Three strictly correlated electrons in a dot of 15 squares

In the continuous plane, the density ρ is constant on unit squares, listed with their lowest corners: A (3,0) 0.1, B (4,1) 0.1, C (5,1) 0.1, D (2,2) 0.3, E (3,2) 0.3, F (4,2) 0.2, G (0,3) 0.1, H (1,3) 0.3, J (2,3) 0.4, K (3,3) 0.3, L (0,4) 0.1, M (1,4) 0.2, P (2,4) 0.3, Q (1,5) 0.1, R (2,5) 0.1. Pairs at distance d repel with w = 1/d. V is the least mean repulsion of any plan, a joint distribution of the 3 positions with density ρ.

Bounds on V are rounded outwards (lower ones down, upper ones up). Gaps come from the printed numbers.

With ∫rρ = (8.1, 10) and ∫r²ρ = 63.60, the mean d² of a pair is at most (63.60 − 165.61/3) ≈ 8.40, which would need a fixed centre of mass. As w is falling and convex in d², V ≥ 1.035.

A plan on cell centres becomes a continuous one, with the same distances, when all particles slide together across their cells. This one gives V ≤ 1.339:
probability | cells | d² | repulsion, rounded
0.1 | AHK | 13, 9, 4 | 0.277 + 0.333 + 0.500 = 1.110
0.1 | BJR | 8, 20, 4 | 0.354 + 0.224 + 0.500 = 1.078
0.1 | CDP | 10, 18, 4 | 0.316 + 0.236 + 0.500 = 1.052
0.2 | DKM | 2, 5, 5 | 0.707 + 0.447 + 0.447 = 1.601
0.2 | EHP | 5, 5, 2 | 0.447 + 0.447 + 0.707 = 1.601
0.1 | EJQ | 2, 13, 5 | 0.707 + 0.277 + 0.447 = 1.431
0.1 | FGJ | 17, 5, 4 | 0.243 + 0.447 + 0.500 = 1.190
0.1 | FJL | 5, 20, 5 | 0.447 + 0.224 + 0.447 = 1.118

For a lower bound, take any plan and round each coordinate up or down at random, independently and without bias, to a mesh of spacing h. That adds a variance of h²/6 on average, so if w″ ≤ κ the repulsion rises by at most κh²/6 for each pair and axis, or κh² in all. Lowering 1/d to (3c² − d²)/(2c³) for d < c makes κ = 2/c³. Whatever the plan, each cell's weight goes equally to its corners, giving node occupations m. So for any potential u on the nodes, the rounded plan costs at least the mesh bound, Σmu + min(repulsion − Σu), minimized over all their configurations. For h = 1 and c = 2.5, with an optimal u rounded:
y = 0, x = 3, 4: m = 0.025, 0.025; u = 0.075, 0.048
y = 1, x = 3, 4, 5, 6: m = 0.025, 0.05, 0.05, 0.025; u = 0.232, 0.173, 0.095, 0
y = 2, x = 2, 3, 4, 5, 6: m = 0.075, 0.15, 0.15, 0.1, 0.025; u = 0.357, 0.436, 0.333, 0.175, 0.051
y = 3, x = 0, 1, 2, 3, 4, 5: m = 0.025, 0.1, 0.25, 0.325, 0.2, 0.05; u = 0.185, 0.347, 0.524, 0.554, 0.446, 0.234
y = 4, x = 0, 1, 2, 3, 4: m = 0.05, 0.175, 0.3, 0.25, 0.075; u = 0.176, 0.38, 0.514, 0.526, 0.367
y = 5, x = 0, 1, 2, 3: m = 0.025, 0.1, 0.175, 0.1; u = 0.102, 0.254, 0.38, 0.361
y = 6, x = 1, 2, 3: m = 0.025, 0.05, 0.025; u = 0.102, 0.168, 0.19
Rounded down, Σmu is 1.1692 and the minimum is −0.0563, with particles at (3, 2), (4, 3) and (1, 4).

Finer meshes, with upper bounds from sliding plans across cells of side h (the best of which stands for V in gap/V), give
h | nodes | c | mesh bound | κh², rounded up | V ≥ | V ≤ | gap/V | time
1 | 29 | 2.5 | 1.112 | 0.128 | 0.984 | 1.339 | 28% | 0.04 s
1/2 | 87 | 2.1 | 1.198 | 0.054 | 1.144 | 1.269 | 10% | 0.2 s
1/3 | 175 | 2 | 1.216 | 0.028 | 1.188 | 1.257 | 5.5% | 0.8 s
1/4 | 293 | 1.9 | 1.228 | 0.019 | 1.209 | 1.252 | 3.4% | 3 s

Averages over the finest plan (uncertified):
one electron in | the others' centre | nearest neighbour
A, around (3.5, 0.5) | (2.6, 3.6) | 3.0
B, around (4.5, 1.5) | (2.1, 3.7) | 2.6
C, around (5.5, 1.5) | (2.4, 3.6) | 3.1
D, around (2.5, 2.5) | (2.9, 3.7) | 1.9
E, around (3.5, 2.5) | (1.8, 4.2) | 2.0
F, around (4.5, 2.5) | (2.1, 3.9) | 2.3
G, around (0.5, 3.5) | (3.0, 3.3) | 2.3
H, around (1.5, 3.5) | (3.4, 3.1) | 1.9
J, around (2.5, 3.5) | (2.7, 3.4) | 1.9
K, around (3.5, 3.5) | (2.4, 2.9) | 1.8
L, around (0.5, 4.5) | (3.0, 3.0) | 2.3
M, around (1.5, 4.5) | (3.5, 2.7) | 2.1
P, around (2.5, 4.5) | (2.8, 2.8) | 1.9
Q, around (1.5, 5.5) | (3.1, 3.0) | 2.3
R, around (2.5, 5.5) | (2.7, 3.1) | 2.3